Local energies of the spin-1 Heisenberg two-sublattice chain with a staggered field along x

Each cell n ∈ ℤ has spins aₙ and bₙ of length 1 (ħ = 1), and

H = Σₙ [aₙ·bₙ + bₙ·aₙ₊₁ + 0.5 aˣₙ − 0.5 bˣₙ].

Bound the ground-state energy per cell, e, by Barta's inequality with Jastrow functions.

Bounds are rounded outwards (lower ones down, upper ones and ⟨H⟩ up). Gaps come from the printed bounds.

Turning every aₙ by π about z leaves no positive off-diagonal element. The ground state is then nonnegative, so for any ψ > 0, e is an average of the local energy Hψ/ψ per cell over configurations, and at least its minimum. For spins of length s and z component m, put ψ = φ Π √binomial(2s, s + m). A step from m to m ± 1 then contributes s ∓ m in place of a square root. A pattern lists the sites in the order a₁, b₁, a₂, … and repeats. In patterns, +, 0 and − are m = 1, 0 and −1.

For φ = 1 the local energy is 1 on ++, −3 on +0, −7 on +−, −1 on +++0, −5 on +0+− and −4 on +00−, and a search of all patterns finds nothing lower than −7.

For φ = Πₙ u^((aᶻₙ)² + (bᶻₙ)²), lowering aᶻₙ and raising bᶻₙ multiplies φ by u^(−2aᶻₙ + 2bᶻₙ + 2); lowering bᶻₙ and raising aᶻₙ₊₁, by u^(−2bᶻₙ + 2aᶻₙ₊₁ + 2); lowering aᶻₙ, by u^(−2aᶻₙ + 1); lowering bᶻₙ, by u^(−2bᶻₙ + 1) (with the values before the move).

pattern | local energy | at u = 4/3
++ | 2 − u⁻¹ | 1.2500
+0 | −2 − 0.5(u⁻¹ + u) | −3.0417
+− | −2 − 4u⁻² − u⁻¹ | −5.0000
00 | −u − 2u² | −4.8889
+0+− | −2 − 2u⁻² − 0.75u⁻¹ − 0.25u | −4.0208

Each piece of the local energy depends on at most two consecutive spins, so a configuration is a path through overlapping words, and the lowest is a cycle. The table shows a few, including the lowest from a search of them all, the pattern +−, so e ≥ −5.

For φ = Πₙ u^(aᶻₙbᶻₙ + bᶻₙaᶻₙ₊₁), lowering aᶻₙ and raising bᶻₙ multiplies φ by u^(−bᶻₙ₋₁ + aᶻₙ − bᶻₙ + aᶻₙ₊₁ − 1); lowering bᶻₙ and raising aᶻₙ₊₁, by u^(−aᶻₙ + bᶻₙ − aᶻₙ₊₁ + bᶻₙ₊₁ − 1); lowering aᶻₙ, by u^(−bᶻₙ₋₁ − bᶻₙ); lowering bᶻₙ, by u^(−aᶻₙ − aᶻₙ₊₁).

pattern | local energy | at u = 7/10
++ | 2 − u⁻² | −0.0408
+0 | −0.5 − 0.25(u⁻² + u²) − 2u | −2.5327
+− | −2 − u² − 4u³ | −3.8620
00 | −1 − 2u⁻¹ | −3.8571
+00− | −0.5 − 0.25(u⁻³ + u⁻¹) − 3u | −3.6860

With words of four spins, the search finds no cycle below the pattern +−, so e ≥ −3.862.

For φ = Πₙ u^((aᶻₙ)² + (bᶻₙ)²) v^(aᶻₙbᶻₙ + bᶻₙaᶻₙ₊₁) w^(aᶻₙaᶻₙ₊₁ + bᶻₙbᶻₙ₊₁) t^(aᶻₙbᶻₙ₊₁ + bᶻₙaᶻₙ₊₂), lowering aᶻₙ and raising bᶻₙ multiplies φ by u^(−2aᶻₙ + 2bᶻₙ + 2) v^(−bᶻₙ₋₁ + aᶻₙ − bᶻₙ + aᶻₙ₊₁ − 1) w^(−aᶻₙ₋₁ + bᶻₙ₋₁ − aᶻₙ₊₁ + bᶻₙ₊₁) t^(−bᶻₙ₋₂ + aᶻₙ₋₁ − bᶻₙ₊₁ + aᶻₙ₊₂); lowering bᶻₙ and raising aᶻₙ₊₁, by u^(−2bᶻₙ + 2aᶻₙ₊₁ + 2) v^(−aᶻₙ + bᶻₙ − aᶻₙ₊₁ + bᶻₙ₊₁ − 1) w^(−bᶻₙ₋₁ + aᶻₙ − bᶻₙ₊₁ + aᶻₙ₊₂) t^(−aᶻₙ₋₁ + bᶻₙ₋₁ − aᶻₙ₊₂ + bᶻₙ₊₂); lowering aᶻₙ, by u^(−2aᶻₙ + 1) v^(−bᶻₙ₋₁ − bᶻₙ) w^(−aᶻₙ₋₁ − aᶻₙ₊₁) t^(−bᶻₙ₋₂ − bᶻₙ₊₁); lowering bᶻₙ, by u^(−2bᶻₙ + 1) v^(−aᶻₙ − aᶻₙ₊₁) w^(−bᶻₙ₋₁ − bᶻₙ₊₁) t^(−aᶻₙ₋₁ − aᶻₙ₊₂).

pattern | local energy | at u = 11/12, v = 3/5, w = 19/21, t = 21/22
++ | 2 − u⁻¹v⁻²w⁻²t⁻² | −2.0628
+0 | −0.5u⁻¹w⁻² − 2vw⁻²t² − 0.25(uv⁻²t⁻² + uv²t²) | −2.7758
+− | −2 − 4u⁻²v³w⁻⁴t⁴ − u⁻¹v²w⁻²t² | −3.7110
00 | −u − 2u²v⁻¹ | −3.7176
++0−−0 | 2/3 − (2/3)u⁻¹v⁻¹wt² − (4/3)v⁻²wt² − (1/3)u | −3.6914
+0−0+− | −2/3 − (4/3)u⁻²v²t⁻² − (1/6)(u⁻¹w²t⁻² + u⁻¹v²t⁻² + uw⁻¹t² + uwt⁻²) − (1/3)u⁻¹v − (2/3)(v⁻¹w³t⁻⁴ + w⁻¹t²) | −3.7151
+0−+−0+− | −1 − 2u⁻²v²t⁻³ − 0.5u⁻¹vt⁻¹ − 0.25(u⁻¹v²t⁻² + u) − t⁻¹ | −3.7126

With words of eight spins, the search finds no cycle below the pattern 00, so e ≥ −3.7176.

A matrix-product state of bond dimension 32 gives e ≤ −3.516. Each row below optimizes one factor for every product of z components of its type and of even degree. Distances count places in the order above. The factors printed above were simplified, so a row of the same type can do better. A gap is the distance to −3.516 as a fraction of |e| ≈ 3.516.

products | factors | e ≥ | gap | some lowest patterns | ⟨H⟩ in ψ | time
one site | 2 | −4.958 | 41% | 00, −+ | −2.792 | 0.01 s
pairs, distance ≤ 1 | 4 | −3.859 | 9.8% | 00, −+, ++−− | −3.446 | 0.02 s
pairs, distance ≤ 2 | 6 | −3.826 | 8.8% | +−, 00, −+ | −3.480 | 0.02 s
pairs, distance ≤ 3 | 8 | −3.711 | 5.5% | +−, 00, −+ | −3.498 | 0.2 s
degree ≤ 4, distance ≤ 1 | 6 | −3.859 | 9.8% | +−, 00, −+ | −3.446 | 0.01 s
degree ≤ 4, distance ≤ 2 | 16 | −3.722 | 5.9% | +−, 00, −+ | −3.485 | 0.05 s

So local energies and that state give −3.711 ≤ e ≤ −3.516. The lower bound comes from the optimized factors of the row “pairs, distance ≤ 3”, by a separate certificate that is not printed. For comparison, locally translation-invariant density matrices on four spins give e ≥ −3.564 (0.07 s), a gap of 0.048, which is 4.1 times narrower than the 0.195 of local energies. Altogether, with those density matrices, −3.564 ≤ e ≤ −3.516.